Closed-walk bounds for the Kitaev model on a bond-depleted honeycomb lattice, K = (1, 3, 3)

Spins 1/2, with their three Pauli matrices Γ, sit on an infinite honeycomb lattice with 1/9 of its bonds removed. Its 2D cell has six sites (A1 to A4, B1, B2), and A4(−1,1) is A4 shifted by (−1,1) cells. Each cell's eight bonds form three symmetry classes:
class 1, K₁ = 1: A1–A4(−1,1), A2–A3(0,−1) (making dimers)
class 2, K₂ = 3: A1–B1, A2–B1, A3–B2, A4–B2 (making three-site paths)
class 3, K₃ = 3: A1–A3, A2–A4 (making dimers)
A site uses a different Γ for each of its bonds in H = Σ K ΓᵢΓⱼ. Bound the ground-state energy per site, e, without assuming a flux sector.

Bounds are rounded outwards (lower ones down, upper ones up), and any percentage after “over” down. Gaps come from the printed bounds.

Kitaev's mapping turns H into free Majorana fermions with conserved bond signs uᵢⱼ = −uⱼᵢ = ±1. For the best signs, e = −⟨|ε|⟩/2, averaged over the eigenvalues ε of Mᵢⱼ = iKuᵢⱼ. Row sums show |ε| ≤ 7. The moments μₙ = ⟨εⁿ⟩ count closed walks, and odd loops cancel against their reverses. Let w₁, w₂ be the mean product of iu around these loops, from −1 (π flux) to 1:
w₁: A1–A3–B2–A4–A2–B1, one hexagon a cell
w₂: A1–A3–A2(0,1)–B1(0,1)–A1(0,1)–A4(−1,2)–A2(−1,2)–A3(−1,1)–B2(−1,1)–A4(−1,1), one decagon a cell
With ΣK² = 19 at A1 and 18 at B1,
  μ₂ = 56/3
  μ₄ = 1604/3
  μ₆ = 51788/3 + 1458w₁
  μ₈ = 1774172/3 + 112752w₁
  μ₁₀ = 63027056/3 + 6213510w₁ + 2430w₂

Cauchy–Schwarz gives e ≥ −√μ₂/2 ≥ −2.1603. An even polynomial that touches t = |ε| from above at 3 and 6 uses more:
  32076 + 6075t² − 108t⁴ + t⁶ − 26244t = (t − 3)²(t − 6)²(99 + 18t + t²) ≥ 0.
Averaging gives 26244⟨|ε|⟩ ≤ 314984/3 + 1458w₁, which is at most 319358/3, at w₁ = 1. So e ≥ −159679/78732 > −2.0282.

For a trial sector, take u = 1 along each bond as listed, but −1 on A2–B1 and A3–B2, repeated in every cell. Then w₁ = 1 and w₂ = 1, and this sector has μ₄ = 1604/3 and μ₆ = 56162/3. Hölder's inequality gives e ≤ −√(μ₂³/μ₄)/2 ≤ −1.7439, and polynomials under |ε| of degree 8, 12, 16, 20 and 60 give −1.9911, −2.0135, −2.0204, −2.0217 and −2.0221. An uncertified band sum is −2.0221.

Any even polynomial above |ε| on [0, 7] bounds e from below once every loop is given its worst flux. A linear program picks one of each degree, and Sturm's theorem checks it. The last two columns describe the uncertified optimum, and like the gap they use the loop relations.
degree | loop types | e ≥ | with loop relations | relative gap to −2.0221 | touches at t | w₁, w₂
2 | 0 | −2.1603 | −2.1603 | 6.8% | 4.3 | –
4 | 0 | −2.0610 | −2.0610 | 1.9% | 3.5, 7.0 | –
6 | 1 | −2.0278 | −2.0278 | 0.28% | 3.0, 6.2 | 1
8 | 1 | −2.0253 | −2.0253 | 0.16% | 2.9, 5.9, 7.0 | 1
10 | 2 | −2.0235 | −2.0235 | 0.069% | 2.8, 4.8, 6.3 | 1, 1
12 | 3 | −2.0229 | −2.0228 | 0.035% | 2.7, 4.0, 6.2, 7.0 | 1, 1
14 | 6 | −2.0224 | −2.0223 | 0.0099% | 2.6, 3.5, 5.9, 6.5 | 1, 1
16 | 7 | −2.0224 | −2.0223 | 0.0099% | 2.5, 3.4, 5.8, 6.4, 7.0 | 1, 1
18 | 14 | −2.0224 | −2.0222 | 0.0049% | 2.5, 3.3, 5.1, 6.0, 6.5 | 1, 1
20 | 23 | −2.0224 | −2.0222 | 0.0049% | 2.4, 3.3, 4.4, 5.9, 6.5, 7.0 | 1, 1
The 440 loop relations at degree 20 are the linear inequalities that follow when two loops' signs fix that of a third.

The best lower bound is the table's entry for degree 18 with loop relations, from a separate polynomial that isn't printed. So −2.0222 ≤ e ≤ −2.0221. At degree 20 with the loop relations, w₁ ≤ 0.99 would force e ≥ −2.0215, so over 99% of those hexagons have zero flux.